Zero-range trimers of two neutrons in a spin singlet and a ⁶⁰Ca core

Two neutrons in a spin singlet and a ⁶⁰Ca core are at rest in the continuum, with orbital angular momentum L = 0. Units are MeV and fm, with ħ²/2m = 20.74 and 0.35. The n–⁶⁰Ca and n–n pairs have zero-range s-wave forces, which act only while the third particle's wave number q is below Λ = 10. The scattering length is a₁ = −3, −10, −40, ∞, 50, 15 or 6 for the first, with a₂ = −18.7. Enclose the trimers' energies E = −B.

Bounds and ranges are rounded outwards (lower ends down, upper ends up), with λ and each entry of Schur's maximum rounded up. Percentage excesses come from the printed bounds.

Counting levels. Below the dimer threshold, the number of levels under −B equals the number of eigenvalues above 1 of the Skorniakov–Ter-Martirosian kernel K(q, q′) on 0 < q < Λ (Birman–Schwinger). With k = ħ²/2m, a pair ij and its spectator l have kinetic energy κp² + νq², where κ = kᵢ + kⱼ and ν = kₗ + kᵢkⱼ/κ, and d(q) is the pair's inverse scattering amplitude. Passing a particle k from a pair κ to a pair κ′ contributes w/(π sin φ) times the Legendre function Q₀(z) = artanh(1/z), where sin φ = k/√(κκ′) and w counts the exchanges:
n–⁶⁰Ca has κ = 21.09 and ν ≈ 21.08, so d₁(q) = √(0.9997q² + 0.04742B) − 1/a₁;
n–n has κ = 41.48 and ν = 10.72, so d₂(q) = √(0.2584q² + 0.02411B) − 1/a₂;
w = 1 and sin φ ≈ 0.01660 give K₁₁ ≈ 19.18 Q₀[(21.09q² + 21.09q′² + B)/(0.7qq′)]/√(d₁(q) d₁(q′));
w = √2 and sin φ ≈ 0.7012 give K₁₂ ≈ 0.6420 Q₀[(41.48q² + 21.09q′² + B)/(41.48qq′)]/√(d₁(q) d₂(q′)).
K is symmetric, and its other blocks vanish. These decimals are rounded, and everything is calculated from the unrounded κ, ν and sin φ.

Scale invariance. At B = 1/a = 0 and without the cut-off, each block multiplies q^(is − 1/2) by 2w sinh(φs)/[s sin 2φ cosh(πs/2)], with q measured in units of √κ. At s = 0 these form the matrix [1.0002, 2.1983; 2.1983, 0], whose top eigenvalue is at most λ = 2.755. It falls to 1 at s₀ ∈ [1.13171, 1.13172], so when every a is infinite there is an Efimov tower, with energy ratios tending to exp(2π/s₀) ≈ 257.7. Since Q₀ is positive and falls as B grows, Schur's test rules out levels below −B if d(q) ≥ λq√(ν/κ) for all q < Λ. Take a₁ = −40. The worst q is Λ, so B ≤ max of κ(λΛ√(ν/κ) + 1/a)² − νΛ², that is of 13866 and 7003.

Sharper tests. A trace of K² or K⁴ below 1 also excludes levels. For two-sided bounds, K is interpolated at n Gauss points on each of about 6 panels (more at shallower depths). Analyticity bounds the error in the Hilbert–Schmidt norm by a δ ∝ 3⁻ⁿ, and no eigenvalue moves by more. For the lowest level:
test | B ≥ | B ≤ | its excess over the best lower bound | time
Schur's test | – | 13866 | 11731% | <0.01 s
tr K² < 1 | – | 208 | 77% | 0.05 s
tr K⁴ < 1 | – | 134 | 14% | 0.05 s
n = 7, δ ≈ 0.064 | 64 | 158 | 35% | 0.1 s
n = 10, δ ≈ 0.0024 | 115 | 119 | 1.5% | 0.08 s
n = 14, δ ≈ 2.9×10⁻⁵ | 117.18 | 117.22 | 0.015% | 0.1 s
n = 19, δ ≈ 1.2×10⁻⁷ | 117.2030 | 117.2035 | 0.00043% | 0.2 s
At that level K's largest eigenvalues in size are about 1.000, −0.633, 0.181, −0.122 and 0.036; all but the 1 are slack in the traces. The leading eigenvector is 61% n–⁶⁰Ca and 39% n–n. As the depth below threshold shrinks, the three highest eigenvalues rise (uncertified; the trace runs over all, unrounded):
depth | first | second | third | tr K²
10000 | 0.0430 | 0.00020 | 1.4×10⁻⁶ | 0.002597
1000 | 0.3865 | 0.0228 | 0.00177 | 0.2086
100 | 1.044 | 0.1992 | 0.0411 | 1.587
10 | 1.556 | 0.5179 | 0.1677 | 3.831
1 | 1.855 | 0.8350 | 0.3502 | 6.032
0.01 | 2.047 | 1.172 | 0.6392 | 8.567
0.0001 | 2.058 | 1.206 | 0.6906 | 8.926

The spectrum, with n = 19 (14 for the last column) and up to five levels. Depths are measured from the threshold.
a₁ | threshold B | depths of the levels | any other is shallower than
−3 | 0 | [100.8, 100.9] | 2×10⁻⁶
−10 | 0 | [113.0, 113.1]; [0.03642, 0.03643] | 2×10⁻⁶
−40 | 0 | [117.2, 117.3]; [0.2147, 0.2148] | 2×10⁻⁶
∞ | 0 | [118.5, 118.6]; [0.2974, 0.2975] | 2×10⁻⁶
50 | 0.008436 | [119.7, 119.8]; [0.3639, 0.3640]; [6.790×10⁻⁵, 6.792×10⁻⁵] | 2×10⁻⁶
15 | 0.09373 | [122.2, 122.3]; [0.4853, 0.4854] | 9×10⁻⁶
6 | 0.5858 | [127.5, 127.6]; [0.6017, 0.6018] | 6×10⁻⁵
At a₁ = −3, −10 and −40 the trimer is Borromean, as no pair binds.